Raising a lower bound with T1 and T2 operators, a few at a time: 6 electrons in 5 orbitals of the molecule OC=NC1=CO1

The molecule C₃H₃NO₂ (SMILES OC=NC1=CO1, with its heavy atoms numbered from the left). Bond lengths in Å: C4–C5 1.32; C5–O6 1.58. We keep 6 electrons in 5 localized RHF/6-31G orbitals, and freeze the other 38. Filled in the mean field: 1 = p(C5) − p(O6), 2 = p(O6), 3 = π(C4–C5). Empty: 4 = π*(C4–C5), 5 = σ*(C5–O6).

Let a_p and b_p remove an up and a down electron from orbital p, and E_pq = a_p†a_q + b_p†b_q. Then H = Σ h_pq E_pq + ½ Σ (pq|rs) (E_pq E_rs − δ_qr E_ps) is defined by these rounded integrals, with h_pq = h_qp and (pq|rs) = (qp|rs) = (rs|pq). Any others are set to zero. That can drop small repulsion integrals, apart from their mean field, which we add to h. With that and the rounding, this H is only a model of the active space. Energies are in millihartree.
h11 = −3046, h22 = −3034, h33 = −2187, h44 = −1876, h55 = −2339, h12 = −13, h13 = −40, h14 = 2, h15 = 253, h23 = −83, h24 = 185, h25 = 10, h34 = 26, h35 = −100, h45 = 13
(11|11) = 628, (11|22) = 605, (11|33) = 344, (11|44) = 358, (11|55) = 520, (22|22) = 749, (22|33) = 301, (22|44) = 350, (22|55) = 462, (33|33) = 502, (33|44) = 421, (33|55) = 451, (44|44) = 502, (44|55) = 388, (55|55) = 596
(12|12) = 30, (13|13) = 8, (14|14) = 8, (15|15) = 132, (23|23) = 7, (24|24) = 32, (25|25) = 15, (34|34) = 112, (35|35) = 29, (45|45) = 10
(11|12) = 2, (11|13) = 5, (11|15) = −106, (11|23) = −6, (11|24) = −62, (11|25) = −3, (11|34) = −4, (11|35) = 27, (11|45) = −3, (22|12) = 2, (22|15) = −150, (22|23) = −9, (22|24) = −95, (22|25) = −4, (22|34) = 27, (22|35) = 23, (33|12) = 3, (33|13) = 8, (33|14) = −3, (33|15) = 75, (33|23) = −6, (33|24) = 24, (33|34) = −67, (33|35) = 6, (33|45) = −4, (44|12) = 2, (44|13) = 4, (44|14) = 5, (44|15) = 22, (44|23) = 16, (44|24) = 32, (44|34) = 56, (44|35) = 5, (44|45) = −2, (55|13) = 7, (55|14) = −2, (55|15) = 29, (55|23) = −11, (55|24) = −24, (55|34) = −69, (55|35) = 17
(12|14) = −7, (12|25) = −16, (12|35) = 3, (12|45) = 3, (13|14) = −3, (13|15) = 7, (13|34) = −5, (13|35) = 14, (13|45) = −7, (14|23) = 2, (14|25) = 5, (14|34) = 7, (14|35) = −8, (14|45) = 4, (15|24) = 40, (15|34) = −44, (15|35) = −4, (23|24) = 7, (23|34) = 21, (24|34) = 9, (24|35) = −5, (25|35) = −3, (25|45) = −2, (34|35) = −3, (34|45) = 3, (35|45) = −13

E₀ is the lowest energy of this finite-basis H for 6 electrons with total spin 0. ⟨H⟩ is linear in the moments γ_pq = ⟨E_pq⟩ and Γ(pq|rs) = ⟨E_pq E_rs⟩ − δ_qr γ_ps, the spin-free one- and two-electron reduced density matrices (RDMs). As H is real, we can take the state to be real, with γ_pq = γ_qp and Γ(pq|rs) = Γ(rs|pq) = Γ(qp|sr). Minimizing ⟨H⟩ over all values of the moments that meet a chosen set of necessary conditions is a semidefinite program, and gives a lower bound (the variational 2-RDM method, or bootstrap).

Our operators are the excitations E_pq, the triplet excitations M_pq = √6 b_p†a_q, the singlet pairs S_pq = b_q a_p + b_p a_q, the triplet pairs T_pq = √6 a_q a_p, the hole pairs S† and T†, and c_p = √2 a_p and c†. The square roots only clear fractions. Averaging a state over all directions of its spin leaves γ and Γ unchanged, so we always do so, for trial states too. Then γ and Γ determine the averages of our operators' products, through ⟨a_p†a_q⟩ = γ_pq/2, ⟨a_p†b_r†b_s a_q⟩ = [2Γ(pq|rs) + Γ(ps|rq)]/6 and ⟨a_p†a_r†a_s a_q⟩ = [Γ(pq|rs) − Γ(ps|rq)]/6, and the same with a and b exchanged.

The N-representability conditions that we impose are:
- Sum rules, two for the number of electrons and one for the total spin: Σ γ_pp = 6, Σ_r Γ(pq|rr) = 5γ_pq and Σ_r Γ(pr|rq) = −γ_pq.
- The square O†O has ⟨O†O⟩ ≥ 0 for every real combination O of the operators in a chosen basis, so that their moment matrix ⟨A†B⟩ is positive semidefinite. It has a block for each type of operator, and the constant 1 counts as type E. Complete blocks give the P (S, T), Q (S†, T†) and G (E, M) conditions.

For a cubic operator O, the three-body terms cancel in the anticommutator {O†, O} = O†O + OO†, which we take as its square. So ⟨{O†, O}⟩ ≥ 0 is one more condition on the same moments (Erdahl). Cubic operators in the basis get blocks of their own, with entries ⟨{A†, B}⟩. The blocks Ec and Ma hold the products E_pq c_r (spin 1/2) and M_pq a_r (spin 3/2), and if complete they give the T2 condition. Sc and Ta hold S_pq c_r (spin 1/2) and T_pq a_r (spin 3/2), and give T1. Not all are independent, as S_pq c_r + S_qr c_p + S_rp c_q = 0.

This H is small enough to diagonalize, so we do that first. To make a trial state, we take the main kets of the exact lowest state, and optimize and round their amplitudes. This trial state, which we don't normalize, gives an upper bound. In its kets, pq creates the singlet pair a_p†b_q† + a_q†b_p†, and pp creates a_p†b_p†.
ψ = 1000|11 22 33⟩ − 143|11 22 44⟩ − 109|22 33 55⟩ + 50|11 22 34⟩ + 49|15 22 34⟩ + 38|15 22 33⟩ − 32|11 22 55⟩ − 30|15 24 33⟩ + 22|22 44 55⟩ − 20|11 33 44⟩ + 19|14 22 35⟩ − 17|15 22 44⟩ − 17|22 34 55⟩ + 13|24 33 55⟩ − 12|11 23 55⟩ − 12|11 33 55⟩ + 7|11 24 35⟩ − 7|13 22 55⟩ + 6|12 33 45⟩ + 6|15 33 44⟩ − 5|22 33 44⟩ − 4|11 24 55⟩ − 4|14 22 33⟩ + 3|11 44 55⟩ + 3|13 22 44⟩ + 2|23 44 55⟩ + |13 24 55⟩
Its energy is U ≈ −9789.404, and its correlation energy, counted from its first ket, is 44. The orbitals hold 1.96, 1.99, 1.94, 0.06 and 0.04 electrons, each rounded separately. By the gap we mean U minus the lower bound, and by a gain or loss a rise or fall of the lower bound. We also use E₀ to judge our progress and decide when to stop.

We start with every linear and quadratic operator in the basis. The bound is then −9792.048.

At each step we look for single operators or small groups that would rule out the current minimizer, and shortlist them, mainly by cheap estimates that use ψ. We try each candidate by solving again, and keep the one that raises the bound most per operator. Those that we show or work through are picked afterwards: the winner, and a sample that favours large gains and violations. Choices are made before rounding, and ties or very near ties are broken arbitrarily. Gains, losses and computed bounds follow from the rounded gaps, so a very small gain or loss shows as zero. Moments, matrix entries, weights and other diagnostics are each rounded from unrounded values, so they can disagree in the last digits, or show as zero when small. Numbers are computed in floating point unless they are called proved. Proved bounds are rounded outwards, and the windows between them come from the printed numbers, as do percentages. By the minimizer we mean the optimal moments, taken near their analytic centre if they aren't unique.

The dual solution is a certificate: it writes ⟨H⟩ as the bound plus nonnegative terms, such as weighted squares. A term's slack is its value in ψ, so the slacks add up to the gap and show where the bound, or ψ, falls short. In a tight certificate, an operator's square can therefore have a large weight only if the operator nearly annihilates ψ. A certificate's split into squares isn't unique, so squares that we quote in different places can come from different splits. If a square averages to −v at the minimizer, forcing it up to zero should raise the bound by about kv²/2, where k is its stiffness. A new operator often gains more than that, since it allows other squares too. One extra solve gives the stiffness of every square: 1/k = gᵀ(∇²Φ)⁻¹g, where g is the gradient of that average with respect to the independent moments, and Φ = −μ Σ log det is the interior-point solver's barrier, summed over the blocks and scalar inequalities, at the central path's point with μ = gap/200.

Step 1. The gap is 2.644. We try 22 candidates, and show 11.
Terms with most slack, taking at most one from each block: the square of E34 − 0.85 E15 − 0.56 E55 + 0.72 + … with weight 111 has 0.5; the square of M33 + 0.69 M23 − 0.55 M24 − 0.31 M55 + … with weight 28 has 0.24.
(a) The minimizer has γ44 = 0.065 (0.059 in ψ) and Γ(11|34) = 0.156 (0.166 in ψ; coefficient −8 in ⟨H⟩, counting every term with this moment). For A = S34c1, B = S34c5 and C = S44c1,
⟨{A†, A}⟩ = 4 − 2γ11 − 2γ33 − 2γ44 + Γ(11|33) + Γ(11|44) + 2Γ(33|44) + 2Γ(34|43) = 0.057
⟨{A†, B}⟩ = −2γ15 + Γ(15|33) + Γ(15|44) = −0.003, ⟨{B†, B}⟩ = 4 − 2γ33 − 2γ44 − 2γ55 + 2Γ(33|44) + Γ(33|55) + 2Γ(34|43) + Γ(44|55) = 0.053
⟨{A†, C}⟩ = −4γ34 + 2Γ(11|34) + 4Γ(34|44) = −0.111, ⟨{B†, C}⟩ = 2Γ(15|43) = −0.069, ⟨{C†, C}⟩ = 8 − 4γ11 − 8γ44 + 4Γ(11|44) + 4Γ(44|44) = 0.219
So O = A + 0.7B + 0.7C has ⟨{O†, O}⟩ = −0.037, against 0.025 in ψ.
Adding S34c1, S34c5 and S44c1 would give the enlarged matrix the lowest eigenvalue −0.018, whose eigenvector's square has stiffness 2400, which suggests a gain of 0.39. They gain 0.438, though none of them helps alone.
(b) The minimizer has Γ(33|55) = 0.057 (0.070 in ψ) and Γ(44|55) = 0.044 (0.016 in ψ). For A = M33a4 and B = M54a5,
⟨{A†, A}⟩ = 3γ33 − 3Γ(33|33) − Γ(33|44) − 2Γ(34|43) = 0.003
⟨{A†, B}⟩ = Γ(33|55) + 2Γ(35|53) = −0.018, ⟨{B†, B}⟩ = 3γ55 − Γ(44|55) − 2Γ(45|54) − 3Γ(55|55) = 0.019
So O = A + 0.6B has ⟨{O†, O}⟩ = −0.012, against 0.010 in ψ.
Adding M33a4 and M54a5 would give eigenvalue −0.0093 and stiffness 2600, so we expect 0.11. They gain 0.107, though neither helps alone.
(c) The minimizer has Γ(44|55) = 0.044 (0.016 in ψ). For A = E41c5,
⟨{A†, A}⟩ = 2γ44 + Γ(11|55) + 2Γ(14|41) − Γ(44|55) = −0.0031
So O = A has ⟨{O†, O}⟩ = −0.0031, against 0.012 in ψ.
Adding E41c5 would give eigenvalue −0.0031 and stiffness 2400, so we expect 0.012. It gains 0.012.
Gains from other candidates: M31a3 and M31a4 → 0.143; M31a3, M33a5 and M43a5 → 0.286; M31a4, M33a5 and M43a5 → 0.342; M41a5 → 0.002; S15c4 and S35c1 → 0.109; S34c1, S44c1 and S45c3 → 0.201; S35c1 → 0.050; S35c4 → 0.003.
We keep S34c1, S34c5 and S44c1. The new certificate has S44c1 in the square of S34c1 + 0.71 S34c5 + 0.57 S44c1, with weight 26.

Step 2. The gap is 2.206. We try 51 candidates, and show 9.
Slack in each block or other part of the certificate, leaving out any that rounds to zero: E 1.06, M 0.30, S 0.10, S† 0.22, T† 0.16, Sc 0.37.
The minimizer has γ34 = 0.094 (0.087 in ψ; coefficient 52 in ⟨H⟩) and γ44 = 0.063 (0.059 in ψ). For A = S34c1, B = S34c5, C = S44c1 and D = S23c5,
⟨{A†, A}⟩ = 4 − 2γ11 − 2γ33 − 2γ44 + Γ(11|33) + Γ(11|44) + 2Γ(33|44) + 2Γ(34|43) = 0.0571
⟨{A†, B}⟩ = −2γ15 + Γ(15|33) + Γ(15|44) = −0.0018, ⟨{B†, B}⟩ = 4 − 2γ33 − 2γ44 − 2γ55 + 2Γ(33|44) + Γ(33|55) + 2Γ(34|43) + Γ(44|55) = 0.0536
⟨{A†, C}⟩ = −4γ34 + 2Γ(11|34) + 4Γ(34|44) = −0.0973, ⟨{B†, C}⟩ = 2Γ(15|43) = −0.0629, ⟨{C†, C}⟩ = 8 − 4γ11 − 8γ44 + 4Γ(11|44) + 4Γ(44|44) = 0.2467
⟨{A†, D}⟩ = Γ(15|42) = 0.0183, ⟨{B†, D}⟩ = −2γ24 + 2Γ(23|34) + 2Γ(24|33) + Γ(24|55) = −0.0118, ⟨{C†, D}⟩ = 0, ⟨{D†, D}⟩ = 4 − 2γ22 − 2γ33 − 2γ55 + 2Γ(22|33) + Γ(22|55) + 2Γ(23|32) + Γ(33|55) = 0.061
So O = A + 0.6B + 0.55C − 0.2D has ⟨{O†, O}⟩ = −0.0017, against 0.012 in ψ.
Adding S23c5 would give eigenvalue −0.0010 and stiffness 86000, so we expect 0.043. It gains 0.042.
Other candidates:
add | lowest eigenvector of the enlarged matrix | eigenvalue −v | eigenvector's square in ψ | k | kv²/2 | gain
M13a5, M33a4 | M33a4 + 0.2 M13a5 | −0.0048 | 0.0029 | 5800 | 0.067 | 0.072
S11c5 | 0.6 S11c5 + 0.6 S34c1 + 0.3 S34c5 + 0.3 S44c1 | −0.0079 | 0.0037 | 2200 | 0.069 | 0.142
S13c2 | 0.7 S34c1 + 0.5 S34c5 + 0.4 S44c1 − 0.009 S13c2 | −0.00028 | 0.0077 | 160000 | 0.006 | 0.012
S22c1 | 0.7 S34c1 + 0.5 S34c5 + 0.4 S44c1 + 0.01 S22c1 | −0.00072 | 0.0076 | 130000 | 0.034 | 0.031
S24c3 | 0.7 S34c1 + 0.5 S34c5 + 0.4 S44c1 + 0.1 S24c3 | −0.00030 | 0.0079 | 95000 | 0.004 | 0.011
S33c5 | 0.7 S34c5 + 0.5 S34c1 + 0.4 S44c1 − 0.1 S33c5 | −0.00057 | 0.0079 | 51000 | 0.008 | 0.019
S44c3 | 0.6 S34c1 + 0.5 S44c3 + 0.4 S34c5 + 0.4 S44c1 | −0.00057 | 0.0082 | 2800 | <0.001 | 0.001
S44c5 | 0.7 S34c5 + 0.5 S34c1 + 0.4 S44c1 + 0.03 S44c5 | −0.0040 | 0.0046 | 14000 | 0.11 | 0.150
We keep S44c5, which takes three electrons from π*(C4–C5) and σ*(C5–O6).

Step 3. The gap is 2.056. We try 47 candidates, and show 8.
The minimizer has Γ(44|55) = 0.034 (0.016 in ψ). For A = M41a5,
⟨{A†, A}⟩ = 3γ44 − 2Γ(11|44) + Γ(11|55) − Γ(14|41) − Γ(15|51) − 2Γ(44|55) − Γ(45|54) = −0.00051
So O = A has ⟨{O†, O}⟩ = −0.00051, against 0.0091 in ψ.
Adding M41a5 would give eigenvalue −0.00051 and stiffness 2300, so we expect less than 0.001. It gains 0.001.
Other candidates:
add | eigenvector | −v | in ψ | k | kv²/2 | gain
M13a5, M33a4 | M33a4 + 0.2 M13a5 | −0.0063 | 0.0031 | 6000 | 0.12 | 0.120
S11c5 | 0.7 S11c5 + 0.6 S34c1 + 0.3 S44c1 + 0.3 S34c5 | −0.0061 | 0.0036 | 1800 | 0.033 | 0.088
S11c5, S33c5 | 0.8 S11c5 + 0.4 S34c5 + 0.3 S34c1 − 0.3 S33c5 + … | −0.010 | 0.0062 | 1300 | 0.065 | 0.096
S13c4 | 0.7 S34c1 + 0.5 S34c5 + 0.4 S44c1 + 0.3 S13c4 + … | −0.00032 | 0.0036 | 23000 | 0.001 | 0.004
S23c1 | 0.7 S34c5 + 0.5 S34c1 + 0.4 S44c1 + 0.03 S23c1 + … | −0.0035 | 0.0024 | 25000 | 0.15 | 0.162
S35c1, S44c3, S55c3 | 0.8 S44c3 + 0.6 S35c1 − 0.2 S55c3 + 0.1 S44c1 + … | −0.0093 | 0.0043 | 2300 | 0.10 | 0.130
S35c4 | 0.9 S35c4 − 0.3 S34c1 − 0.2 S34c5 − 0.2 S44c1 + … | −0.0017 | 0.0056 | 1900 | 0.003 | 0.004
We keep S23c1, which takes three electrons from p(C5) − p(O6), p(O6) and π(C4–C5).

Step 4. The gap is 1.894. We try 51 candidates, and show 4.
Terms with most slack: the square of E15 + 0.52 E33 + 0.36 E44 − 1.3 + … with weight 248 has 0.36; the square of S34c5 + 0.79 S34c1 + 0.59 S44c1 + 0.04 S44c5 + … with weight 31 has 0.15.
Gains from some candidates: E41c5 → 0.000; M13a5 and M33a4 → 0.148; S11c5, S24c1 and S33c5 → 0.141; S11c5 and S33c5 → 0.101.
A larger group can help where its members can't. So when progress is slow, we may also add many of a block's operators at once, and repeatedly drop those that the certificate needs least. Of the groups along the way that are small enough for one step (never over 14) and keep over 15% of the gain that the pruning starts with, we take the one that gains most per operator. Blocks that are hardly violated or lack fewer than four operators are left out. A dash means that the operators added gain too little to be worth pruning, or that pruning left no such group. In block Ec the pruning starts from only 64 of the missing operators.
block | lowest eigenvalue if complete | missing operators | gain from all | group left by pruning | its gain | per operator
Ec | −0.025 | 125 | 1.810 | E11c3, E13c1, E41c5, E45c1, E51c4, E53c5, E54c1, E55c3 | 0.332 | 0.042
Ma | −0.023 | 50 | 1.441 | M11a5, M13a4, M23a5, M31a4, M34a5, M41a3, M52a3, M53a4 | 0.630 | 0.079
Sc | −0.029 | 45 | 1.357 | S11c3, S14c5, S24c5, S44c3, S45c1, S55c3 | 0.573 | 0.096
We keep S11c3, S14c5, S24c5, S44c3, S45c1 and S55c3.

Step 5. The gap is 1.321. We try 44 candidates, and show 10.
Terms with most slack: the square of E15 + 0.5 E33 + 0.37 E55 − 1.36 + … with weight 265 has 0.31; the square of S44c3 − 0.91 S14c5 + 0.49 S45c1 − 0.35 S55c3 + … with weight 26 has 0.13.
(a) The minimizer has γ44 = 0.0620 (0.0587 in ψ) and γ24 = 0.000 (−0.008 in ψ; coefficient 370 in ⟨H⟩). For A = S44c3, B = S24c3, C = S55c3 and D = S11c3,
⟨{A†, A}⟩ = 8 − 4γ33 − 8γ44 + 4Γ(33|44) + 4Γ(44|44) = 0.0090
⟨{A†, B}⟩ = −4γ24 + 2Γ(24|33) + 4Γ(24|44) = −0.0104, ⟨{B†, B}⟩ = 4 − 2γ22 − 2γ33 − 2γ44 + Γ(22|33) + 2Γ(22|44) + 2Γ(24|42) + Γ(33|44) = 0.034
⟨{A†, C}⟩ = 4Γ(45|45) = 0.0323, ⟨{B†, C}⟩ = 4Γ(25|45) = 0.020, ⟨{C†, C}⟩ = 8 − 4γ33 − 8γ55 + 4Γ(33|55) + 4Γ(55|55) = 0.261
⟨{A†, D}⟩ = 4Γ(14|14) = 0.004, ⟨{B†, D}⟩ = 4Γ(12|14) = −0.01, ⟨{C†, D}⟩ = 4Γ(15|15) = −0.89, ⟨{D†, D}⟩ = 8 − 8γ11 − 4γ33 + 4Γ(11|11) + 4Γ(11|33) = 7.61
So O = A + 0.4B − 0.3C − 0.03D has ⟨{O†, O}⟩ = −0.0037, against 0.0091 in ψ.
Adding S24c3 would give eigenvalue −0.0049 and stiffness 2700, so we expect 0.032. It gains 0.088.
(b) The minimizer has γ44 = 0.0620 (0.0587 in ψ) and Γ(14|54) = 0.0015 (−0.0013 in ψ; coefficient 8 in ⟨H⟩). For A = S35c1, B = S44c3 and C = S55c3,
⟨{A†, A}⟩ = 4 − 2γ11 − 2γ33 − 2γ55 + Γ(11|33) + Γ(11|55) + 2Γ(33|55) + 2Γ(35|53) = 0.0029
⟨{A†, B}⟩ = −2Γ(14|54) = −0.0031, ⟨{B†, B}⟩ = 8 − 4γ33 − 8γ44 + 4Γ(33|44) + 4Γ(44|44) = 0.009
⟨{A†, C}⟩ = 2γ15 + 2Γ(13|35) − 2Γ(15|55) = 0.029, ⟨{B†, C}⟩ = 4Γ(45|45) = 0.032, ⟨{C†, C}⟩ = 8 − 4γ33 − 8γ55 + 4Γ(33|55) + 4Γ(55|55) = 0.26
So O = A + 0.7B − 0.2C has ⟨{O†, O}⟩ = −0.0072, against 0.0071 in ψ.
Adding S35c1 would give eigenvalue −0.0066 and stiffness 2400, so we expect 0.052. It gains 0.046.
Gains from other candidates: M43a5 and M51a5 → 0.018; S11c5 → 0.021; S15c3 → 0.036; S22c3 → 0.071; S33c1 → 0.054; S33c4 → 0.037; S35c4 → 0.003; S55c1 → 0.067.
We keep S24c3, which takes three electrons from p(O6), π(C4–C5) and π*(C4–C5). Since S24c3 takes an electron from the nearly empty π*(C4–C5), and its adjoint puts an electron into the nearly full p(O6), both nearly annihilate ψ, and its square averages to only 0.031 there. The new certificate has S24c3 in the square of S44c3 − 0.88 S14c5 + 0.5 S45c1 + 0.2 S24c3 + …, with weight 26, and its cross terms with S24c3 supply 21 of the coefficient 48 of Γ(24|33) in ⟨H⟩.

Step 6. The gap is 1.233. We try 43 candidates.
As a check, we then solve for each operator not yet in block Sc, with these gains: S11c2 → 0.003; S11c4 → 0.004; S11c5 → 0.028; S12c3 → 0.002; S12c4 → 0.004; S12c5 → 0.002; S13c2 → 0.002; S13c4 → 0.000; S13c5 → 0.020; S14c2 → 0.002; S14c3 → 0.000; S15c2 → 0.002; S15c3 → 0.023; S15c4 → 0.000; S22c1 → 0.010; S22c3 → 0.084; S22c4 → 0.006; S22c5 → 0.001; S23c4 → 0.014; S23c5 → 0.002; S24c1 → 0.007; S25c1 → 0.009; S25c3 → 0.001; S25c4 → 0.002; S33c1 → 0.050; S33c2 → 0.007; S33c4 → 0.073; S33c5 → 0.006; S34c2 → 0.014; S35c1 → 0.047; S35c2 → 0.004; S35c4 → 0.007; S44c2 → 0.009; S45c2 → 0.002; S45c3 → 0.007; S55c1 → 0.076; S55c2 → 0.000; S55c4 → 0.011.
The best of these is also the best of our candidates. We keep S22c3, which takes three electrons from p(O6) and π(C4–C5).

Step 7. The gap is 1.149. We try 43 candidates, and show 12.
Slack by part: E 0.51, M 0.16, S 0.11, S† 0.15, T† 0.06, Sc 0.16.
(a) The minimizer has Γ(55|55) = 0.032 (0.028 in ψ) and Γ(13|45) = 0.034 (0.028 in ψ; coefficient −14 in ⟨H⟩). For A = M51a5 and B = M43a5,
⟨{A†, A}⟩ = 3γ55 − Γ(11|55) − 2Γ(15|51) − 3Γ(55|55) = 0.0030
⟨{A†, B}⟩ = −2Γ(13|45) − Γ(15|43) = −0.038, ⟨{B†, B}⟩ = 3γ44 − 2Γ(33|44) + Γ(33|55) − Γ(34|43) − Γ(35|53) − 2Γ(44|55) − Γ(45|54) = 0.19
So O = A + 0.2B has ⟨{O†, O}⟩ = −0.0046, against 0.0022 in ψ.
Adding M43a5 and M51a5 would give eigenvalue −0.0044 and stiffness 3400, so we expect 0.033. They gain 0.036, though neither helps alone.
(b) The minimizer has γ34 = 0.082 (0.087 in ψ; coefficient 52 in ⟨H⟩) and γ44 = 0.0621 (0.0587 in ψ). For A = S35c1, B = S44c3 and C = S45c1,
⟨{A†, A}⟩ = 4 − 2γ11 − 2γ33 − 2γ55 + Γ(11|33) + Γ(11|55) + 2Γ(33|55) + 2Γ(35|53) = 0.0041
⟨{A†, B}⟩ = −2Γ(14|54) = −0.0039, ⟨{B†, B}⟩ = 8 − 4γ33 − 8γ44 + 4Γ(33|44) + 4Γ(44|44) = 0.010
⟨{A†, C}⟩ = −2γ34 + Γ(11|34) + 2Γ(34|55) + 2Γ(35|54) = 0.0149, ⟨{B†, C}⟩ = 2Γ(13|54) = 0.007, ⟨{C†, C}⟩ = 4 − 2γ11 − 2γ44 − 2γ55 + Γ(11|44) + Γ(11|55) + 2Γ(44|55) + 2Γ(45|54) = 0.035
So O = A + 0.5B − 0.5C has ⟨{O†, O}⟩ = −0.0070, against 0.011 in ψ.
Adding S35c1 would give eigenvalue −0.0080 and stiffness 2600, so we expect 0.083. It gains 0.081.
Gains from other candidates: S11c5 → 0.036; S11c5 and S33c5 → 0.059; S15c3 → 0.045; S23c4 → 0.013; S25c1 → 0.008; S33c1 → 0.046; S33c4 → 0.080; S34c2 → 0.013; S45c3 → 0.018; S55c1 → 0.078.
We keep S35c1, which takes three electrons from p(C5) − p(O6), π(C4–C5) and σ*(C5–O6). Since S35c1 takes an electron from the nearly empty σ*(C5–O6), and its adjoint puts an electron into the nearly full p(C5) − p(O6), both nearly annihilate ψ, and its square averages to only 0.010 there. The new certificate has S35c1 in the square of S44c3 + 0.78 S35c1 + 0.68 S14c5 − 0.65 S45c1 + …, with weight 7.7, and its cross terms with S35c1 supply 24 of the coefficient 52 of γ34 in ⟨H⟩.

Step 8. The gap is 1.068. We try 42 candidates, and show 8.
add | eigenvector | −v | in ψ | k | kv²/2 | gain
M43a5, M51a5 | M51a5 + 0.2 M43a5 | −0.0029 | 0.0018 | 3500 | 0.015 | 0.015
S11c5, S23c5, S33c5 | 0.6 S11c5 + 0.5 S34c5 − 0.4 S33c5 − 0.3 S35c1 + … | −0.0090 | 0.0026 | 1300 | 0.053 | 0.070
S12c3 | 0.7 S14c5 − 0.5 S45c1 + 0.4 S35c1 − 0.011 S12c3 + … | −0.00027 | 0.0018 | 47000 | 0.002 | 0.007
S15c3 | 0.5 S35c1 − 0.5 S45c1 + 0.5 S14c5 + 0.2 S15c3 + … | −0.00080 | 0.0017 | 15000 | 0.005 | 0.010
S33c1 | 0.5 S34c5 + 0.5 S34c1 + 0.5 S44c1 + 0.03 S33c1 + … | −0.0013 | 0.0025 | 23000 | 0.019 | 0.044
S33c4 | 0.7 S44c3 − 0.4 S34c5 − 0.3 S14c5 − 0.3 S33c4 + … | −0.0022 | 0.0023 | 13000 | 0.031 | 0.067
S45c3 | 0.6 S45c3 − 0.5 S34c1 − 0.4 S44c1 + 0.2 S24c5 + … | −0.0020 | 0.0030 | 4300 | 0.009 | 0.021
S55c1 | 0.5 S55c1 − 0.5 S34c1 − 0.5 S34c5 − 0.4 S44c1 + … | −0.0061 | 0.0018 | 1700 | 0.032 | 0.050
We keep S33c4, which takes three electrons from π(C4–C5) and π*(C4–C5).

Step 9. The gap is 1.001. We try 40 candidates, and show 8.
add | eigenvector | −v | in ψ | k | kv²/2 | gain
M43a5, M51a5 | M51a5 + 0.2 M43a5 | −0.0021 | 0.0019 | 3600 | 0.008 | 0.009
S11c2 | 0.6 S45c1 − 0.5 S44c3 − 0.5 S14c5 − 0.009 S11c2 + … | −0.00053 | 0.0018 | 29000 | 0.004 | 0.009
S11c5, S23c5, S33c5 | 0.6 S11c5 + 0.4 S34c5 − 0.4 S35c1 − 0.4 S33c5 + … | −0.0081 | 0.0025 | 1200 | 0.039 | 0.065
S12c3 | 0.8 S14c5 − 0.5 S45c1 + 0.3 S35c1 − 0.01 S12c3 + … | −0.00025 | 0.0014 | 58000 | 0.002 | 0.008
S33c1 | 0.6 S34c5 + 0.5 S44c1 + 0.5 S34c1 + 0.03 S33c1 + … | −0.0012 | 0.0021 | 26000 | 0.019 | 0.044
S44c2 | 0.6 S34c5 + 0.5 S44c3 + 0.4 S34c1 − 0.05 S44c2 + … | −0.00026 | 0.00087 | 140000 | 0.005 | 0.011
S45c2, S45c3, S55c1 | 0.5 S45c3 − 0.4 S44c1 − 0.4 S34c1 + 0.4 S55c1 + … | −0.0076 | 0.0011 | 2500 | 0.072 | 0.117
S55c1 | 0.5 S34c5 − 0.5 S55c1 + 0.5 S34c1 + 0.4 S44c1 + … | −0.0047 | 0.0013 | 1800 | 0.020 | 0.039
We keep S33c1, which takes three electrons from p(C5) − p(O6) and π(C4–C5).

Step 10. The gap is 0.957. We try 45 candidates, and show 6.
Gains from some candidates: M33a5, M43a5 and M51a5 → 0.019; S25c1 → 0.024; S35c2 → 0.008; S35c4 → 0.027; S45c3 → 0.027; S55c1 → 0.026.
We again add many operators at once and prune them. In block Ec the pruning starts from only 64 of the missing operators.
block | lowest eigenvalue if complete | missing operators | gain from all | group left by pruning | its gain | per operator
Ec | −0.010 | 125 | 0.873 | – | – | –
Ma | −0.012 | 50 | 0.504 | M13a4, M21a5, M22a3, M23a5, M31a4, M32a4, M33a4, M33a5, M34a5, M41a3, M42a3, M51a2, M52a3, M53a4 | 0.123 | 0.0088
Sc | −0.012 | 34 | 0.420 | S33c2, S44c2, S45c2, S45c3, S55c1 | 0.143 | 0.029
We keep S33c2, S44c2, S45c2, S45c3 and S55c1.

Step 11. The gap is 0.814. We try 32 candidates, and show 5.
Gains from some candidates: S13c4 → 0.009; S15c3 → 0.014; S23c4 → 0.033; S23c5 → 0.004; S34c2 → 0.033.
We again add many operators at once and prune them. In block Ec the pruning starts from only 64 of the missing operators.
block | lowest eigenvalue if complete | missing operators | gain from all | group left by pruning | its gain | per operator
Ec | −0.0059 | 125 | 0.730 | – | – | –
Ma | −0.0061 | 50 | 0.362 | – | – | –
Sc | −0.0062 | 29 | 0.277 | S11c4, S11c5, S13c4, S22c1, S22c5, S24c1, S33c5, S35c2, S55c2, S55c4 | 0.131 | 0.013
We keep S23c4, which takes three electrons from p(O6), π(C4–C5) and π*(C4–C5).

Step 12. The gap is 0.781. We try 44 candidates, and show 6.
Slack by part: E 0.32, M 0.08, S 0.04, S† 0.13, T† 0.06, Sc 0.15.
add | eigenvector | −v | in ψ | k | kv²/2 | gain
M31a3, M43a5, M51a5 | M51a5 + 0.1 M43a5 − 0.1 M31a3 | −0.00071 | 0.0014 | 10000 | 0.003 | 0.003
S11c5, S22c5 | 0.6 S11c5 + 0.5 S34c1 − 0.3 S14c5 − 0.3 S35c1 + … | −0.0019 | 0.0010 | 3500 | 0.006 | 0.016
S13c2 | 0.8 S45c3 + 0.3 S34c5 − 0.3 S44c3 − 0.04 S13c2 + … | −0.00090 | 0.0010 | 29000 | 0.012 | 0.016
S24c1 | 0.5 S44c1 + 0.5 S34c1 + 0.4 S34c5 + 0.07 S24c1 + … | −0.00039 | 0.0011 | 99000 | 0.008 | 0.014
S25c1 | 0.6 S35c1 + 0.4 S44c3 − 0.3 S25c1 − 0.3 S34c5 + … | −0.0010 | 0.0010 | 12000 | 0.006 | 0.013
S55c2 | 0.6 S44c3 − 0.5 S44c2 − 0.4 S45c1 − 0.07 S55c2 + … | −0.00046 | 0.00092 | 150000 | 0.016 | 0.018
We keep S55c2, which takes three electrons from p(O6) and σ*(C5–O6).

Step 13. The gap is 0.763. We try 36 candidates, and show 10.
Terms with most slack: the square of E15 + 0.5 E33 + 0.38 E55 − 1.39 + … with weight 262 has 0.28; the square of S44c3 − 0.9 S14c5 − 0.48 S34c5 − 0.38 S34c1 + … with weight 29 has 0.06.
add | eigenvector | −v | in ψ | k | kv²/2 | gain
M31a3, M43a5, M51a5 | M51a5 + 0.1 M43a5 − 0.1 M31a3 | −0.00063 | 0.0013 | 10000 | 0.002 | 0.003
S12c3 | 0.8 S45c3 + 0.4 S34c5 − 0.3 S44c3 + 0.04 S12c3 + … | −0.00079 | 0.00092 | 33000 | 0.010 | 0.014
S12c4 | 0.6 S34c5 + 0.4 S45c3 + 0.3 S44c3 − 0.04 S12c4 + … | −0.00010 | 0.00038 | 390000 | 0.002 | 0.005
S14c2 | 0.6 S45c3 − 0.4 S44c1 − 0.4 S45c2 + 0.08 S14c2 + … | −0.00043 | 0.00088 | 130000 | 0.012 | 0.016
S14c3 | 0.5 S14c3 + 0.5 S44c3 + 0.5 S45c3 − 0.3 S14c5 + … | −0.0013 | 0.0014 | 5600 | 0.005 | 0.012
S22c5 | 0.5 S44c1 + 0.5 S34c1 − 0.4 S45c3 − 0.03 S22c5 + … | −0.000065 | 0.0010 | 180000 | <0.001 | 0.002
S23c5 | 0.4 S14c5 − 0.4 S34c1 − 0.4 S44c1 + 0.08 S23c5 + … | −0.00027 | 0.00068 | 81000 | 0.003 | 0.008
S25c3 | 0.6 S45c3 + 0.5 S34c5 + 0.5 S44c3 + 0.06 S25c3 + … | −0.00013 | 0.00053 | 140000 | 0.001 | 0.004
S35c2 | 0.7 S45c3 − 0.4 S44c1 − 0.4 S34c1 − 0.1 S35c2 + … | −0.00036 | 0.00076 | 88000 | 0.006 | 0.010
S55c4 | 0.6 S14c5 + 0.4 S23c4 + 0.4 S45c3 − 0.03 S55c4 + … | −0.0014 | 0.0018 | 8600 | 0.008 | 0.022
We keep S55c4, which takes three electrons from π*(C4–C5) and σ*(C5–O6). To see why S14c5 and S55c4 go together, note that (S14c5)†|15 22 33⟩ = 0.5 (S55c4)†|11 22 33⟩. These kets have amplitudes 38 and 1000 in ψ, so they cancel in the adjoint of S14c5 − 0.019 S55c4. Its square averages to 0.0035 in ψ, against 0.0064 for S14c5 alone.

Step 14. The gap is 0.741. We try 29 candidates, and show 7.
add | eigenvector | −v | in ψ | k | kv²/2 | gain
M43a5, M51a5 | M51a5 + 0.2 M43a5 | −0.00045 | 0.0014 | 14000 | 0.001 | 0.001
S11c4 | 0.6 S45c1 + 0.5 S14c5 + 0.5 S44c2 + 0.08 S11c4 + … | −0.00081 | 0.0014 | 16000 | 0.005 | 0.012
S12c3 | 0.8 S45c3 − 0.3 S44c3 + 0.3 S34c5 + 0.04 S12c3 + … | −0.0010 | 0.0010 | 33000 | 0.017 | 0.021
S12c3, S35c2 | 0.8 S45c3 + 0.2 S34c5 − 0.2 S44c1 − 0.2 S44c2 + … | −0.0016 | 0.00053 | 34000 | 0.044 | 0.054
S13c5 | 0.6 S45c1 − 0.5 S14c5 + 0.3 S13c5 + 0.2 S44c2 + … | −0.00094 | 0.0010 | 13000 | 0.006 | 0.018
S25c1 | 0.6 S35c1 − 0.4 S25c1 + 0.3 S45c1 + 0.2 S44c2 + … | −0.0015 | 0.0012 | 10000 | 0.011 | 0.013
S25c3 | 0.7 S45c3 + 0.5 S34c5 − 0.3 S45c2 + 0.06 S25c3 + … | −0.00014 | 0.00086 | 61000 | 0.001 | 0.003
We keep S12c3 and S35c2.

With 26 operators added, the bound is −9790.091 and the gap is 0.687. We stop here to keep the program small.

To judge what completing one block would gain, we can add up kv²/2 over the negative eigenvectors that it would have at the last minimizer:
block | lowest eigenvalue | Σ kv²/2 | gain
Ec | −0.0057 | 0.68 | 0.603
Ma | −0.0042 | 0.17 | 0.245
Sc | −0.0039 | 0.064 | 0.150
Ta | 0 | 0 | 0.000
Completing every cubic block would leave a gap of 0.080.

Call an orbital full if it holds over 1.5 electrons in ψ, empty if under 0.5, and otherwise half-full. This is what the bound loses when a whole class of operators is taken out of the basis, leaving aside the constant and any linear operators:
block | takes electrons from | puts them into | operators | loss
Sc | full, full, full | – | 6 | 0.744
Sc | empty, empty, full | – | 12 | 1.586
Sc | empty, full, full | – | 6 | 1.038
Sc | empty, empty, empty | – | 2 | 0.320

A cheaper search takes the candidate with the highest score per operator at each step, without trying the others. Let −v be the lowest eigenvalue that the candidate's block would have at the minimizer, and s the average in ψ of that eigenvector's square. To offset the factors √6, we divide the violations in blocks Ma and Ta by 1.5 before comparing them. From the same start, each score picks up to 13 operators, and stops sooner if it finds no candidate that fits. These are its picks, and the gap after each:
By the violation v: S34c1, S34c5 and S44c1 → 2.206; S11c5 → 2.064; S23c5 and S33c5 → 1.956; S35c4 → 1.930; S55c1 → 1.876; S33c1 → 1.699; S12c3 → 1.417; S22c1 → 1.331; S35c1 → 1.299; S44c5 → 1.227.
By the relative violation v/(v + s): S35c1 → 2.594; S45c1 → 2.521; S33c4 → 2.418; S25c1 → 2.346; S23c4 → 2.242; S55c1 → 2.218; S33c1 → 2.162; S24c5 → 2.127; S22c1 → 2.098; S23c1 → 2.066; S15c4 → 2.058; S14c3 → 2.026; S15c3 → 1.986.
By their product v²/(v + s): S11c5, S34c1, S34c5 and S44c1 → 2.064; S23c5 and S33c5 → 1.956; S33c1 → 1.886; S55c1 → 1.824; S35c4 → 1.699; S12c3 → 1.417; S22c1 → 1.331; S13c5 and S35c1 → 1.287.
By the estimate kv²/2, capped at gap × v/(v + s): S34c1, S34c5 and S44c1 → 2.206; S44c5 → 2.056; S23c1 → 1.894; M13a5 and M33a4 → 1.746; S22c1 → 1.694; M31a5 → 1.599; M14a5 → 1.563; M51a3 → 1.483; S24c5 → 1.434; S55c1 → 1.404.
The search above, which also added many operators at once and pruned them, left 1.149 after 13 operators.

The sum-of-squares certificate for the conditions that we chose, rounded to rational numbers and verified in exact arithmetic, proves E₀ ≥ −9790.092. These are some of its main squares:
weight | operator | slack
257 | E15 + 0.5 E33 + 0.38 E55 − 1.39 + … | 0.26
44 | S34c5 + 0.51 S34c1 + 0.42 S44c1 + 0.37 S45c3 + … | 0.03
40 | S14c5 − 0.55 S44c3 + 0.24 S23c4 − 0.23 S45c1 + … | 0.04
37 | S45c3 − 0.46 S44c1 − 0.42 S34c1 + 0.24 S24c5 + … | 0.03
23 | S44c2 − 0.72 S23c4 − 0.37 S24c3 + 0.35 S45c1 + … | 0.03
22 | S44c3 − 0.3 S45c1 + 0.24 S24c3 − 0.19 S55c1 + … | 0.02

With the trial state, we have proved −9790.092 ≤ E₀ ≤ −9789.404, a window of 0.688, or 1.6% of ψ's correlation energy. Our earlier diagonalization gave E₀ ≈ −9789.458, so the lower bound is off by 0.634 and the upper by 0.054.